Bounds from closed walks for the Hubbard model on a two-dimensional net with four-rings, hexagons and three sites per cell at n = 1

Spin-½ electrons move on an infinite two-dimensional lattice with sites A, B and C in each cell. Each cell's bonds, with the far end's cell offset in brackets, are of three types:
  α: A–B, with t = 1
  β: B–C, C–A(0,1), with t = 1
  γ: A–A(1,0), B–B(1,0), with t = 1.5
Coordination numbers are 4 for A and B, and 2 for C.

  H = −Σ_bonds t T_ij + Σ_sites U d_i,

with T_ij = Σ_σ (c†_iσ c_jσ + h.c.), n_i = n_i↑ + n_i↓ and d_i = n_i↑ n_i↓. Here U = 2. There is n = 1 electron per site, and e is the ground-state energy per site. What do closed walks prove about e and ⟨d⟩?

Bounds are rounded outwards (lower ones down, upper ones up). Gaps come from the printed bounds, as does the percentage after “at least”, which is rounded down.

The Langer–Mattis bound. The lattice is bipartite, so averaging over particle–hole conjugation makes every ⟨n_iσ⟩ = ½. Then b_iσ = (2n_i,−σ − 1)c_iσ has {b, b†} = 1 and ⟨{c, b†}⟩ = 0, so c and b obey Pauli's principle as two orbitals would. Since d = (c†b + b†c)/4 + n_σ/2, H is quadratic in them apart from U/4 per site, and a level ε of the hopping matrix gives the block [[ε, 0.25], [0.25, 0]] for each spin. Filling the negative levels gives
  e ≥ 0.5 − avg √(ε² + 0.25),
where avg is the mean over that matrix's spectrum. The Fermi sea in a staggered magnetic field ±Δ has ⟨d_i⟩ = ¼ − m_i², m_i being its staggered shift of ⟨n_i↑⟩. With |U|m² ≥ 2Δm − Δ²/|U|,
  e ≤ 0.5 + Δ²/2 − avg √(ε² + Δ²).

At wave vector k the levels solve ε³ + (6 cos k₁)ε² + (1.5 + 4.5 cos 2k₁)ε − 6 cos k₁ + 2 cos k₂ = 0. Let w count the walks of j steps to each site, weighted by the product of their t. Then Σw², averaged over the start, is M_2j = avg ε^2j.
  From A (and likewise B), by j:
    1: 1.5 on A(−1,0), A(1,0); 1 on C(0,−1), B. Σw² = 6.5.
    2: 6.5 on A; 3 on B(−1,0), B(1,0); 2.25 on A(−2,0), A(2,0); 1.5 on C(−1,−1), C(1,−1); 1 on B(0,−1), C. Σw² = 76.875.
    3: 17.625 on A(−1,0), A(1,0); 16.5 on B; 7.5 on C(0,−1); 6.75 on B(−2,0), B(2,0); 3.375 on A(−3,0), A(3,0); 3 on B(−1,−1), C(−1,0), B(1,−1), C(1,0); 2.25 on C(−2,−1), C(2,−1); 1 on A(0,−1), A(0,1). Σw² = 1111.8125.
    4: 76.875 on A; 55.5 on B(−1,0), B(1,0); 40.5 on A(−2,0), A(2,0); 20.625 on C(−1,−1), C(1,−1); 17.5 on B(0,−1), C; 13.5 on B(−3,0), B(3,0); 6.75 on 4 sites; 5.0625 on A(−4,0), A(4,0); 4.5 on 4 sites; 3.375 on C(−3,−1), C(3,−1); 1 on C(0,−2), B(0,1). Σw² ≈ 17518.
  From C, by j:
    1: 1 on B, A(0,1). Σw² = 2.
    2: 2 on C; 1.5 on B(−1,0), A(−1,1), B(1,0), A(1,1); 1 on A, B(0,1). Σw² = 15.
    3: 7.5 on B, A(0,1); 3 on A(−1,0), C(−1,0), B(−1,1), A(1,0), C(1,0), B(1,1); 2.25 on B(−2,0), A(−2,1), B(2,0), A(2,1); 1 on C(0,−1), C(0,1). Σw² = 188.75.
    4: 20.625 on 4 sites; 17.5 on A, B(0,1); 15 on C; 6.75 on 4 sites; 4.5 on C(−2,0), C(2,0); 3.375 on 4 sites; 3 on 4 sites; 1 on B(0,−1), A(0,2). Σw² = 2845.375.
    5: 94.375 on B, A(0,1); 60 on 4 sites; 47.25 on 4 sites; 41.25 on C(−1,0), C(1,0); 18.5 on C(0,−1), C(0,1); 13.5 on 4 sites; 6.75 on 6 sites; 5.0625 on 4 sites; 4.5 on 4 sites; 1 on A(0,−1), B(0,2). Σw² ≈ 46419.
Carried on to j = 6, this gives M_2 = (2 × 6.5 + 2)/3 = 5, M_4 = (2 × 76.875 + 15)/3 = 56.25, M_6 = 804.125, M_8 ≈ 12627, M_10 ≈ 207760 and M_12 ≈ 3515300. Numbers marked ≈ are rounded from exact fractions, which the later steps use.

In x = ε², the square root has negative even derivatives and positive odd ones. So Gauss's quadrature overestimates its mean, and Radau's, with an extra node at x = 0, underestimates it.
  One Gauss node, at M_2: e ≥ 0.5 − √(5 + 0.25) ≥ −1.7913.
  One Radau node, at M_4/M_2 = 11.25 with weight M_2²/M_4 = 4/9, and Δ = 0.6: 0.5 + 0.18 − (5/9) × 0.6 − (4/9)√(11.25 + 0.36) gives e ≤ −1.1677.
More nodes are zeros of the orthogonal polynomials P_(j+1) = εP_j − a_j P_(j−1), with a_j = 5, 6.25, 5.482, ≈4.1690, ≈5.0405, ≈4.9534. An equation with ≈ has rounded coefficients, and the nodes solve the exact one. Each sum is of weight × square root, and its bound is certified from unrounded values.
  Gauss, to M_6: 500x² − 8366x + 13705 = 0 at 1.84067 and 14.89133; 0.75792 × 1.44591 + 0.24208 × 3.89119 ≈ 2.03786, so e ≥ −1.5379.
  Radau, to M_8, Δ = 0.47: x² − 20.901x + 74.312 ≈ 0 at 4.54276 and 16.35828; 0.35064 × 0.47000 + 0.47585 × 2.18258 + 0.17351 × 4.07175 ≈ 1.90987, so e ≤ −1.2994.
  Gauss, to M_10: x³ − 25.942x² + 158.65x − 138.16 ≈ 0 at 1.040912, 7.730116 and 17.170520; 0.597594 × 1.136183 + 0.268163 × 2.824910 + 0.134243 × 4.173790 ≈ 1.996815, so e ≥ −1.4969.
  Radau, to M_12, Δ = 0.39: x³ − 30.895x² + 262.18x − 506.26 ≈ 0 at 2.73357, 10.46599 and 17.69541; 0.25495 × 0.39000 + 0.46180 × 1.69873 + 0.17630 × 3.25854 + 0.10695 × 4.22463 ≈ 1.91021, so e ≤ −1.3341.
Walks of 16 steps give −1.4846 ≤ e ≤ −1.3521, and of 24 steps give −1.4792 ≤ e ≤ −1.3673, and of 32 steps give −1.4781 ≤ e ≤ −1.3724, in <0.1 s. By Radau's rule the lower formula is at most −1.4772.

Anderson's bound instead spreads one cell of H − μN over equivalent terms of an operator h on the sites A01 B10 C10 A11 B11 A21, numbered from 1, and takes its lowest level over all particle numbers. Sites are named by position, so B10 is site B of cell (1,0). The best weights, at μ = 1, round to
  h = −T_45 − 0.14 T_23 − 1.86 T_34 − 3(T_14 + T_46)/2 − 0.2 d_2 + 4.2 d_4 + 2 d_3 + 0.1 n_2 − 2.1 n_4 − n_3.
With 0, 1, 2, … electrons the lowest levels are about 0.00, −4.38, −7.51, −7.897, −7.897, −7.897, −7.897, −7.897, −7.897, −7.897, −7.51, −4.38, 0.00. The proved minimum gives e ≥ [−7.8972 + 1 × 3]/3 = −1.6324. A separate certificate, not shown, has less rounded coefficients, and its own minimum over all particle numbers gives −1.6314.
Below, U varies, and the best bounds' gap is relative to |upper bound|.
U | Langer–Mattis | cluster | upper bound | gap
0.5 | −1.7622 | −1.9381 | −1.7426 | 1.1%
1 | −1.6567 | −1.8289 | −1.6184 | 2.4%
2 | −1.4781 | −1.6314 | −1.3724 | 7.7%
4 | −1.2118 | −1.3090 | −0.9684 | 25%
8 | −0.8772 | −0.8815 | −0.5741 | 53%
The cluster is better in no row. At large U the two formulas tend to −10/|U| and −5/|U|.

At U = 2, a Hartree–Fock state with no appreciable local spins and about equal densities on equivalent sites improves the upper bound to −1.3765, so at least 3% of the gap between the two 32-step bounds lies on the upper side. Thus −1.4781 ≤ e ≤ −1.3765. The lower bound comes from walks of 32 steps, by a separate certificate that is not shown. Since e is concave in U with slope ⟨d⟩, the chord to U = 8 gives ⟨d⟩ ≥ (−0.8772 + 1.3765)/6 ≥ 0.083, and that to U = 0 gives ⟨d⟩ ≤ (−1.3765 + 1.8805)/2 ≤ 0.252, no better than the obvious ¼. The bound −1.8805 at U = 0 is from the same Gauss rule. Uncertified, the 32-step lower bound's slope is 0.160, and the best trial state has 0.250.